Bounds from closed walks for the Hubbard model on the diamond chain at n = 1

Spin-½ electrons move on an infinite one-dimensional lattice with sites A, B and C in each cell. Each cell's bonds, with the far end's cell offset in brackets, are A–B, A–C, B–A(1), C–A(1). Coordination numbers are 4 for A, and 2 for B and C.

  H = −Σ_bonds t T_ij + Σ_sites U d_i,

with T_ij = Σ_σ (c†_iσ c_jσ + h.c.), n_i = n_i↑ + n_i↓ and d_i = n_i↑ n_i↓. Here t = 1 and U = 4. There is n = 1 electron per site, and e is the ground-state energy per site. What do closed walks prove about e and ⟨d⟩?

Bounds are rounded outwards (lower ones down, upper ones up), and quadrature weights so that they add up to 1. Gaps come from the printed bounds, as does the percentage after “at least”, which is rounded down.

The Langer–Mattis bound. The lattice is bipartite, with A on one side and B and C on the other, so averaging over particle–hole conjugation makes every ⟨n_iσ⟩ = ½. Then b_iσ = (2n_i,−σ − 1)c_iσ has {b, b†} = 1 and ⟨{c, b†}⟩ = 0, so c and b obey Pauli's principle as two orbitals would. Since d = (c†b + b†c)/4 + n_σ/2, H is quadratic in them apart from U/4 per site, and a level ε of the hopping matrix gives the block [[ε, 0.5], [0.5, 0]] for each spin. Filling the negative levels gives
  e ≥ 1 − avg √(ε² + 1),
where avg is the mean over that matrix's spectrum. The Fermi sea in a staggered magnetic field ±Δ has ⟨d_i⟩ = ¼ − m_i², m_i being its staggered shift of ⟨n_i↑⟩. With |U|m² ≥ 2Δm − Δ²/|U|,
  e ≤ 1 + Δ²/4 − avg √(ε² + Δ²).

At wave number k the levels solve ε³ − (4 + 4 cos k)ε = 0. Let w count the walks of j steps to each site. Then Σw², averaged over the start, is M_2j = avg ε^2j.
  From A, by j:
    1: 1 on B(−1), C(−1), B, C. Σw² = 4.
    2: 4 on A; 2 on A(−1), A(1). Σw² = 24.
    3: 6 on B(−1), C(−1), B, C; 2 on B(−2), C(−2), B(1), C(1). Σw² = 160.
    4: 24 on A; 16 on A(−1), A(1); 4 on A(−2), A(2). Σw² = 1120.
    5: 40 on B(−1), C(−1), B, C; 20 on B(−2), C(−2), B(1), C(1); 4 on B(−3), C(−3), B(2), C(2). Σw² = 8064.
    6: 160 on A; 120 on A(−1), A(1); 48 on A(−2), A(2); 8 on A(−3), A(3). Σw² = 59136.
  From B (and likewise C), by j:
    1: 1 on A, A(1). Σw² = 2.
    2: 2 on B, C; 1 on B(−1), C(−1), B(1), C(1). Σw² = 12.
    3: 6 on A, A(1); 2 on A(−1), A(2). Σw² = 80.
    4: 12 on B, C; 8 on B(−1), C(−1), B(1), C(1); 2 on B(−2), C(−2), B(2), C(2). Σw² = 560.
    5: 40 on A, A(1); 20 on A(−1), A(2); 4 on A(−2), A(3). Σw² = 4032.
    6: 80 on B, C; 60 on B(−1), C(−1), B(1), C(1); 24 on B(−2), C(−2), B(2), C(2); 4 on B(−3), C(−3), B(3), C(3). Σw² = 29568.
So M_2 = (4 + 2 × 2)/3 = 8/3, M_4 = (24 + 2 × 12)/3 = 16, M_6 = (160 + 2 × 80)/3 = 320/3, M_8 = (1120 + 2 × 560)/3 = 2240/3, M_10 = 5376 and M_12 = 39424.

In x = ε², the square root has negative even derivatives and positive odd ones. So Gauss's quadrature overestimates its mean, and Radau's, with an extra node at x = 0, underestimates it.
  One Gauss node, at M_2: e ≥ 1 − √(8/3 + 1) ≥ −0.9149.
  One Radau node, at M_4/M_2 = 6 with weight M_2²/M_4 = 4/9, and Δ = 1.6: 1 + 0.64 − (5/9) × 1.6 − (4/9)√(6 + 2.56) gives e ≤ −0.5492.
More nodes are zeros of the orthogonal polynomials P_(j+1) = εP_j − a_j P_(j−1), with a_j = 8/3, 10/3, 1.2, 2.8, 10/7, 18/7. Each sum is of weight × square root, and its bound is certified from unrounded values.
  Gauss, to M_6: 5x² − 36x + 16 = 0 at 0.47590 and 6.72410; 0.64938 × 1.21487 + 0.35062 × 2.77923 ≈ 1.76337, so e ≥ −0.7634.
  Radau, to M_8, Δ = 1.6: x² − 10x + 20 = 0 at 2.763932 and 7.236068; 0.466667 × 1.600000 + 0.266666 × 2.307365 + 0.266667 × 3.129867 ≈ 2.196595, so e ≤ −0.5565.
  Gauss, to M_10: 7x³ − 80x² + 212x − 32 = 0 at 0.16053, 3.82699 and 7.44105; 0.54053 × 1.07728 + 0.23216 × 2.19704 + 0.22731 × 2.90535 ≈ 1.75278, so e ≥ −0.7528.
  Radau, to M_12, Δ = 1.6: x³ − 14x² + 56x − 56 = 0 at 1.50604, 4.89008 and 7.60388; 0.42857 × 1.60000 + 0.19047 × 2.01644 + 0.19048 × 2.72948 + 0.19048 × 3.18808 ≈ 2.19696, so e ≤ −0.5569.
Walks of 16 steps give −0.7516 ≤ e ≤ −0.5569, and of 24 or 32 steps give −0.7514 ≤ e ≤ −0.5569, in <0.1 s. By Radau's rule the lower formula is at most −0.7513.

Anderson's bound instead spreads one cell of H − μN over equivalent terms of an operator h on the sites A0 B0 C0 A1 B1 C1, numbered from 1, and takes its lowest level over all particle numbers. Sites are named by position, so B1 is site B of cell 1. The best weights, at μ = 2.22, round to
  h = −1.13(T_12 + T_13)/2 − 2.01(T_24 + T_34)/2 − 0.86(T_45 + T_46)/2 + 0.31 d_1 + 3.69 d_4 + 7.22(d_2 + d_3)/2 + 0.78(d_5 + d_6)/2 − 0.26 n_1 − 1.96 n_4 − 3.83(n_2 + n_3)/2 − 0.61(n_5 + n_6)/2.
With 0, 1, 2, … electrons the lowest levels are about 0.00, −3.51, −6.31, −7.58, −8.11, −8.56, −8.792, −8.778, −8.54, −8.24, −7.18, −4.61, −1.32. The proved minimum gives e ≥ [−8.7924 + 2.22 × 3]/3 = −0.7108.
Below, U varies, and the best bounds' gap is relative to |upper bound|.
U | Langer–Mattis | cluster | upper bound | gap
1 | −1.0548 | −1.1385 | −0.9913 | 6.4%
2 | −0.9349 | −0.9704 | −0.8129 | 15%
4 | −0.7514 | −0.7108 | −0.5569 | 28%
8 | −0.5209 | −0.4193 | −0.3169 | 32%
16 | −0.3073 | −0.2172 | −0.1644 | 32%
The cluster is better at U = 4, 8 and 16. At large U the two formulas tend to −(16/3)/|U| and −(8/3)/|U|.

At U = 4, a matrix-product state of bond dimension 100 improves the upper bound to −0.6162, so at least 30% of the gap between the two 32-step bounds lies on the upper side. Thus −0.7108 ≤ e ≤ −0.6162. The lower bound comes from the cluster, as worked above. Since e is concave in U with slope ⟨d⟩, the chord to U = 8 gives ⟨d⟩ ≥ (−0.4193 + 0.6162)/4 ≥ 0.049, and that to U = 1 gives ⟨d⟩ ≤ (−0.6162 + 1.0548)/3 ≤ 0.147. Uncertified, the lower formula's slope is 0.077, and the best trial state has 0.093.